Anticommuting sets for eight Majorana fermions with nine couplings

The γᵢ are Hermitian, with γᵢγⱼ + γⱼγᵢ = 2δᵢⱼ, and act on 16 states, of both fermion parities. A string is a Hermitian product such as iγ₁γ₂, and squares to 1. Enclose the lowest eigenvalue E₀ of
  (a) H = iγ₁γ₃ + 2iγ₂γ₇ − iγ₆γ₇ − γ₁γ₂γ₃γ₇ − 2γ₁γ₂γ₅γ₆ + γ₁γ₂γ₅γ₈ + 2γ₁γ₄γ₅γ₆ + γ₂γ₃γ₆γ₇ − γ₃γ₄γ₇γ₈
  (b) H = −2iγ₁γ₃ − iγ₂γ₇ − 2iγ₆γ₇ − γ₁γ₂γ₃γ₇ + 2γ₁γ₂γ₅γ₆ + γ₁γ₂γ₅γ₈ − γ₁γ₄γ₅γ₆ − 2γ₂γ₃γ₆γ₇ − γ₃γ₄γ₇γ₈

Bounds are rounded outwards (lower ones down, upper ones up). Percentages come from the rounded numbers as printed.

(a) Giving each term its own lowest eigenvalue, E₀ ≥ −12. These terms anticommute:
  iγ₁γ₃ with γ₁γ₂γ₅γ₆, γ₁γ₂γ₅γ₈, γ₁γ₄γ₅γ₆, γ₂γ₃γ₆γ₇, γ₃γ₄γ₇γ₈
  iγ₂γ₇ with iγ₆γ₇, γ₁γ₂γ₅γ₆, γ₁γ₂γ₅γ₈, γ₃γ₄γ₇γ₈
  iγ₆γ₇ with γ₁γ₂γ₃γ₇, γ₁γ₂γ₅γ₆, γ₁γ₄γ₅γ₆, γ₃γ₄γ₇γ₈
  γ₁γ₂γ₃γ₇ with γ₁γ₄γ₅γ₆, γ₂γ₃γ₆γ₇
  γ₁γ₂γ₅γ₆ with γ₁γ₂γ₅γ₈, γ₁γ₄γ₅γ₆
  γ₁γ₂γ₅γ₈ with γ₂γ₃γ₆γ₇, γ₃γ₄γ₇γ₈
  γ₁γ₄γ₅γ₆ with γ₂γ₃γ₆γ₇, γ₃γ₄γ₇γ₈
A sum Σ aP of mutually anticommuting strings squares to Σ a², so it is at least −√(Σ a²). Splitting the terms into such groups,
  iγ₁γ₃ + γ₁γ₂γ₅γ₈ − γ₃γ₄γ₇γ₈ ≥ −√(1 + 1 + 1) = −√3
  −2γ₁γ₂γ₅γ₆ + 2iγ₂γ₇ − iγ₆γ₇ ≥ −√(4 + 4 + 1) = −3
  2γ₁γ₄γ₅γ₆ − γ₁γ₂γ₃γ₇ + γ₂γ₃γ₆γ₇ ≥ −√(4 + 1 + 1) = −√6
and E₀ ≥ −3 − √3 − √6 ≥ −7.1816.

Putting a = ⟨P⟩ gives Σ⟨P⟩² ≤ 1 on any such set. These inequalities can be added with weights, even where the sets overlap. The weighted sets
  1 × {iγ₁γ₃, γ₁γ₂γ₅γ₆, γ₁γ₄γ₅γ₆}
  1 × {iγ₂γ₇, iγ₆γ₇, γ₁γ₂γ₅γ₆}
  1 × {γ₁γ₂γ₃γ₇, γ₁γ₄γ₅γ₆, γ₂γ₃γ₆γ₇}
  1 × {iγ₂γ₇, γ₁γ₂γ₅γ₈, γ₃γ₄γ₇γ₈}
add up to ⟨iγ₁γ₃⟩² + 2⟨iγ₂γ₇⟩² + ⟨iγ₆γ₇⟩² + ⟨γ₁γ₂γ₃γ₇⟩² + 2⟨γ₁γ₂γ₅γ₆⟩² + ⟨γ₁γ₂γ₅γ₈⟩² + 2⟨γ₁γ₄γ₅γ₆⟩² + ⟨γ₂γ₃γ₆γ₇⟩² + ⟨γ₃γ₄γ₇γ₈⟩² ≤ 4. By Cauchy–Schwarz, with each squared coupling divided by its coefficient in that sum,
  ⟨H⟩² ≤ 4·(1 + 4/2 + 1 + 1 + 4/2 + 1 + 4/2 + 1 + 1) = 48,
so E₀ ≥ −4√3 ≥ −6.9283.

For an upper bound, start from the uniform mixture with γ₁γ₂γ₅γ₆ = γ₁γ₂γ₃γ₇ = γ₃γ₄γ₇γ₈ = 1. With c = cos θ and s = sin θ, U = exp(iθG/2) has U†PU = cP + i·sPG if P anticommutes with G. Apply U in turn for
  G = γ₂γ₃γ₅γ₆, c₁ = 21/29, s₁ = −20/29
  G = iγ₂γ₃γ₄γ₅γ₆γ₇, c₂ = 15/17, s₂ = −8/17
  G = iγ₁γ₆, c₃ = 4/5, s₃ = −3/5
Only products of the fixed strings have nonzero means in the starting state, so ⟨iγ₁γ₃⟩ = s₁c₂c₃ = −240/493, ⟨iγ₂γ₇⟩ = s₁ = −20/29, ⟨iγ₆γ₇⟩ = 0, ⟨γ₁γ₂γ₃γ₇⟩ = c₂c₃ = 12/17, ⟨γ₁γ₂γ₅γ₆⟩ = ⟨γ₃γ₄γ₇γ₈⟩ = c₁c₂ = 315/493, ⟨γ₁γ₂γ₅γ₈⟩ = −c₁s₂s₃ = −504/2465, ⟨γ₁γ₄γ₅γ₆⟩ = s₂ = −8/17, ⟨γ₂γ₃γ₆γ₇⟩ = c₂s₃ = −9/17. This gives ⟨H⟩ = −240/493 + 2·(−20/29) − 12/17 − 2·(315/493) − 504/2465 + 2·(−8/17) − 9/17 − 315/493 ≤ −6.1638.

Hence −6.9283 ≤ E₀ ≤ −6.1638, a gap of 12% of the trial energy's depth below the spectrum's mean (at 0). Numerically (uncertified) E₀ ≈ −6.4230, so the lower bound has 66% of the slack.

(b) Term by term, E₀ ≥ −13. Grouping the terms,
  −2iγ₁γ₃ + 2γ₁γ₂γ₅γ₆ + γ₁γ₂γ₅γ₈ ≥ −√(4 + 4 + 1) = −3
  −γ₁γ₄γ₅γ₆ − γ₁γ₂γ₃γ₇ − 2γ₂γ₃γ₆γ₇ ≥ −√(1 + 1 + 4) = −√6
  −iγ₂γ₇ − 2iγ₆γ₇ − γ₃γ₄γ₇γ₈ ≥ −√(1 + 4 + 1) = −√6
and E₀ ≥ −3 − 2√6 ≥ −7.8990.

The weighted sets
  5 × {iγ₂γ₇, iγ₆γ₇, γ₁γ₂γ₅γ₆}
  1 × {iγ₆γ₇, γ₁γ₂γ₅γ₆, γ₁γ₄γ₅γ₆}
  1 × {iγ₁γ₃, γ₁γ₄γ₅γ₆, γ₂γ₃γ₆γ₇}
  3 × {γ₁γ₂γ₃γ₇, γ₁γ₄γ₅γ₆, γ₂γ₃γ₆γ₇}
  2 × {iγ₁γ₃, γ₁γ₂γ₅γ₈, γ₂γ₃γ₆γ₇}
  3 × {iγ₁γ₃, γ₁γ₂γ₅γ₈, γ₃γ₄γ₇γ₈}
add up to 6⟨iγ₁γ₃⟩² + 5⟨iγ₂γ₇⟩² + 6⟨iγ₆γ₇⟩² + 3⟨γ₁γ₂γ₃γ₇⟩² + 6⟨γ₁γ₂γ₅γ₆⟩² + 5⟨γ₁γ₂γ₅γ₈⟩² + 5⟨γ₁γ₄γ₅γ₆⟩² + 6⟨γ₂γ₃γ₆γ₇⟩² + 3⟨γ₃γ₄γ₇γ₈⟩² ≤ 15. By Cauchy–Schwarz,
  ⟨H⟩² ≤ 15·(4/6 + 1/5 + 4/6 + 1/3 + 4/6 + 1/5 + 1/5 + 4/6 + 1/3) = 59,
so E₀ ≥ −√59 ≥ −7.6812.

For an upper bound, start from the uniform mixture with γ₁γ₂γ₅γ₆ = −1, γ₂γ₃γ₆γ₇ = γ₃γ₄γ₇γ₈ = 1. Apply U in turn for
  G = γ₃γ₄γ₆γ₈, c₁ = 4/5, s₁ = 3/5
  G = γ₁γ₂γ₆γ₇, c₂ = 12/13, s₂ = −5/13
  G = iγ₂γ₄, c₃ = 12/13, s₃ = −5/13
  G = iγ₁γ₆, c₄ = 40/41, s₄ = −9/41
Then ⟨iγ₁γ₃⟩ = −s₂c₄ = 200/533, ⟨iγ₂γ₇⟩ = 0, ⟨iγ₆γ₇⟩ = s₁c₄ = 24/41, ⟨γ₁γ₂γ₃γ₇⟩ = −c₂c₃s₄ = 1296/6929, ⟨γ₁γ₂γ₅γ₆⟩ = −c₁c₂c₃ = −576/845, ⟨γ₁γ₂γ₅γ₈⟩ = c₂s₃c₄ = −2400/6929, ⟨γ₁γ₄γ₅γ₆⟩ = −c₁c₂s₃ = 48/169, ⟨γ₂γ₃γ₆γ₇⟩ = c₂c₃c₄ = 5760/6929, ⟨γ₃γ₄γ₇γ₈⟩ = c₁c₂c₃ = 576/845. This gives ⟨H⟩ = −2·(200/533) − 2·(24/41) − 1296/6929 + 2·(−576/845) − 2400/6929 − 48/169 − 2·(5760/6929) − 576/845 ≤ −6.4461.

Hence −7.6812 ≤ E₀ ≤ −6.4461, a gap of 19% of the trial energy's depth below the spectrum's mean (at 0). Numerically E₀ ≈ −6.9566, so the lower bound has 59% of the slack.